Moment hierarchy for the spin-1/2 Heisenberg model on the J₁–J₂ body-centred cubic lattice, J = (1, 0.5)

Spins 1/2 sit on the infinite J₁–J₂ body-centred cubic lattice. Its 3D cell has one site (A), and A(1,0,0) is A shifted by (1,0,0) cells. Each cell's seven bonds form two symmetry classes:
class 1, J₁ = 1: A–A(1,0,0), A–A(0,1,0), A–A(0,0,1), A–A(1,1,1) (first neighbours, making a connected net)
class 2, J₂ = 0.5: A–A(1,1,0), A–A(1,0,1), A–A(0,1,1) (second neighbours, making separate nets)
H = Σ J Sᵢ·Sⱼ counts each bond once, with ħ = 1. Bound the ground-state energy per site, e.

Bounds and proved ranges are rounded outwards (lower ends down, upper ends up), and a tiny safety margin can shift even round values. Gaps and percentages come from the printed numbers.

Let c₁, c₂ be the means of ⟨S·S⟩ over each class. Then e = 4c₁ + 1.5 c₂. Squares give a first bound. Their four-spin terms cancel by S×S = iS, and an unbonded pair is given its extreme S·S.
Let S be A's spin, and L₁ the sum over A(1,0,0), A(−1,0,0), A(0,1,0), A(0,−1,0), A(0,0,1), A(0,0,−1), A(1,1,1), A(−1,−1,−1) and L₂ the sum over A(1,1,0), A(−1,−1,0), A(1,0,1), A(−1,0,−1), A(0,1,1), A(0,−1,−1). For U = −4.15 S − 0.5 L₁ − 0.13 L₂ + iS×(L₁ + 0.25 L₂) and V = 2.07 + S·(L₁ + 0.25 L₂),
  0 ≤ U†·U + V² = 17.201775 + 14.59 S·L₁ + 4.0615 S·L₂ + L₁² + 0.505 L₁·L₂ + 0.063775 L₂².
On average S·L₁ = 8c₁, S·L₂ = 6c₂, L₁² ≤ 14 + 24c₂, L₁·L₂ ≤ 6 + 24c₁ and L₂² ≤ 12, so 128.84 c₁ + 48.369 c₂ ≥ −34.997075.
Multiplying by 0.03105 gives e ≥ −1.08666 + R, with the remainder R = −0.00049 c₁ − 0.00186 c₂ (rounded away from zero). Since c₁ ≤ 1/4 and c₂ ≤ 1/4, R ≥ −0.00059. So e ≥ −1.0873.

Any state bounds e from above. These repeat a unit along the given cell vectors, perhaps with commuting or disjoint gates on top, so that interval arithmetic can evaluate them on the infinite lattice.
optimized unit | repeated by | e ≤
two unentangled spins | (1,1,0) (1,0,1) (0,1,1) | −0.625 + 10⁻⁶
two spins with 14 commuting gates exp(−iθSᶻSᶻ), one a bond, in local axes | (1,1,0) (1,0,1) (0,1,1) | −0.7881
one 8-site cluster | (2,2,2) (1,0,−1) (0,2,0) | −0.7137
one 8-site cluster joined by two 4-site gates | (2,2,2) (1,0,−1) (0,2,0) | −0.7615

The matrix ⟨P†Q⟩ over any list of operators is positive semidefinite in every state. A ground state averaged over symmetries keeps its energy, so entries can be equated under translations and 48 point operations, and many vanish or coincide by spin symmetries and time reversal. Optimizing over the remaining entries, or moments, is a semidefinite program, whose dual certificate is verified in interval arithmetic. The list is centred on A, with 1 included, and reach is the sum of an operator's sites' distances from the centre, in bonds. For example, with A, A(1,0,0), A(1,1,0) as sites 0 to 2, the matrix's real part, summed over components, includes
P \ Q | S₀ | S₁ | S₂ | iS₀×S₁ | iS₀×S₂
S₀ | 3/4 | c₁ | c₂ | −c₁ | −c₂
S₁ | c₁ | 3/4 | c₁ | c₁ | 0
S₂ | c₂ | c₁ | 3/4 | 0 | c₂
iS₀×S₁ | −c₁ | c₁ | 0 | 3/8 − (1/2)c₁ | (1/2)c₁
iS₀×S₂ | −c₂ | 0 | c₂ | (1/2)c₁ | 3/8 − (1/2)c₂

rung | operators added (how many) | moments | e ≥ | relative gap to −0.7881 | uncertified c₁, c₂ | seconds
1 | Sᵢ to reach 1 (15) | 6 | −1.8751 | 138% | −0.75, 0.75 | <0.1
2 | Sᵢ to reach 2 (65) | 21 | −1.8751 | 138% | −0.75, 0.75 | <0.1
3 | Sᵢ·Sⱼ on bonds to reach 3 (160) | 123 | −1.1586 | 47% | −0.29, 0.00 | 0.3
4 | Sᵢ×Sⱼ on bonds to reach 2 (50) | 160 | −0.8833 | 12% | −0.29, 0.20 | 0.4
5 | rank-2 SᵢSⱼ on bonds to reach 3 (160) | 313 | −0.8833 | 12% | −0.29, 0.20 | 0.9
6 | products of spins two steps apart to reach 2 (315) | 842 | −0.8595 | 9.1% | −0.29, 0.20 | 4
7 | Sᵢ to reach 3 (175); Sᵢ·Sⱼ on bonds to reach 4 (304); Sᵢ×Sⱼ on bonds to reach 3 (160); rank-2 SᵢSⱼ on bonds to reach 4 (304) | 1567 | −0.8431 | 7.0% | −0.29, 0.20 | 21
Rank 2 is the symmetric traceless part of the tensor product, and pairs two steps apart get all three products. The levels of a bond require −c₂ ≥ −0.25, but rungs 1 and 2 have −0.75 and −0.75. Rung 3 has 0.00.

Starting from rung 6's −0.8595, each group of operators is either dropped or extended by one shell, and the extensions' gains were used to choose rung 7:
operators | e ≥ if dropped | next reach (how many) | moments | e ≥ if extended
Sᵢ | −0.8595 | 3 (175) | 870 | −0.8475
Sᵢ·Sⱼ on bonds | −0.8595 | 4 (304) | 1079 | −0.8595
Sᵢ×Sⱼ on bonds | −0.8595 | 3 (160) | 842 | −0.8506
rank-2 SᵢSⱼ on bonds | −0.8595 | 4 (304) | 1539 | −0.8595
products of spins two steps apart | −0.8833 | not run | – | –
Dropping products of spins two steps apart costs most, 0.0238 or 33% of that rung's gap. Of the extensions that were run, that of Sᵢ gains most, 0.012 or 17% of that rung's gap. Adding Sᵢ·Sⱼ on bonds gained 0.7165 at first, but none of that is lost by dropping them now.

Rung 7 raises the −1.0873 worked out above to −0.8431, with a separate certificate that isn't printed. So −0.8431 ≤ e ≤ −0.7881, which is 0.1631 to 0.2181 below the unentangled state's −0.625. Minimizing and maximizing a mean under rung 6 and e ≤ −0.7881 bounds it too.
symmetry-averaged mean | rung 7, uncertified | best trial state | proved range
c₁ | −0.286 | −0.281 | −0.297 to −0.213
c₂ | 0.201 | 0.225 | 0.043 to 0.245
S·S on A–A(1,−1,0) (2 steps) | 0.188 | not run | 0.071 to 0.243
S·S on A–A(2,1,0) (2 steps) | −0.168 | not run | −0.248 to 0.011
S·S on A–A(2,−1,0) (3 steps) | −0.180 | not run | −0.305 to 0.030
S·S on A–A(2,1,−1) (3 steps) | 0.166 | not run | ≥ −0.152

At other values of J₂, rung 6 and a state with commuting gates, its repeating unit and angles chosen afresh for each row, give these bounds, beside the rung's uncertified means:
J₂ | e ≥ | e ≤ | relative gap | c₁ | c₂ | S·S on A–A(1,−1,0)
−0.1 | −1.2551 | −1.2026 | 4.4% | −0.30 | 0.23 | 0.22
0.1 | −1.1180 | −1.0626 | 5.2% | −0.30 | 0.23 | 0.22
0.3 | −0.9847 | −0.9243 | 6.5% | −0.30 | 0.22 | 0.21
0.7 | −0.7621 | −0.6681 | 14% | −0.21 | 0.04 | 0.16
0.9 | −0.9101 | −0.8239 | 10% | −0.03 | −0.29 | 0.21
1.3 | −1.2711 | −1.1662 | 9.0% | −0.02 | −0.31 | 0.22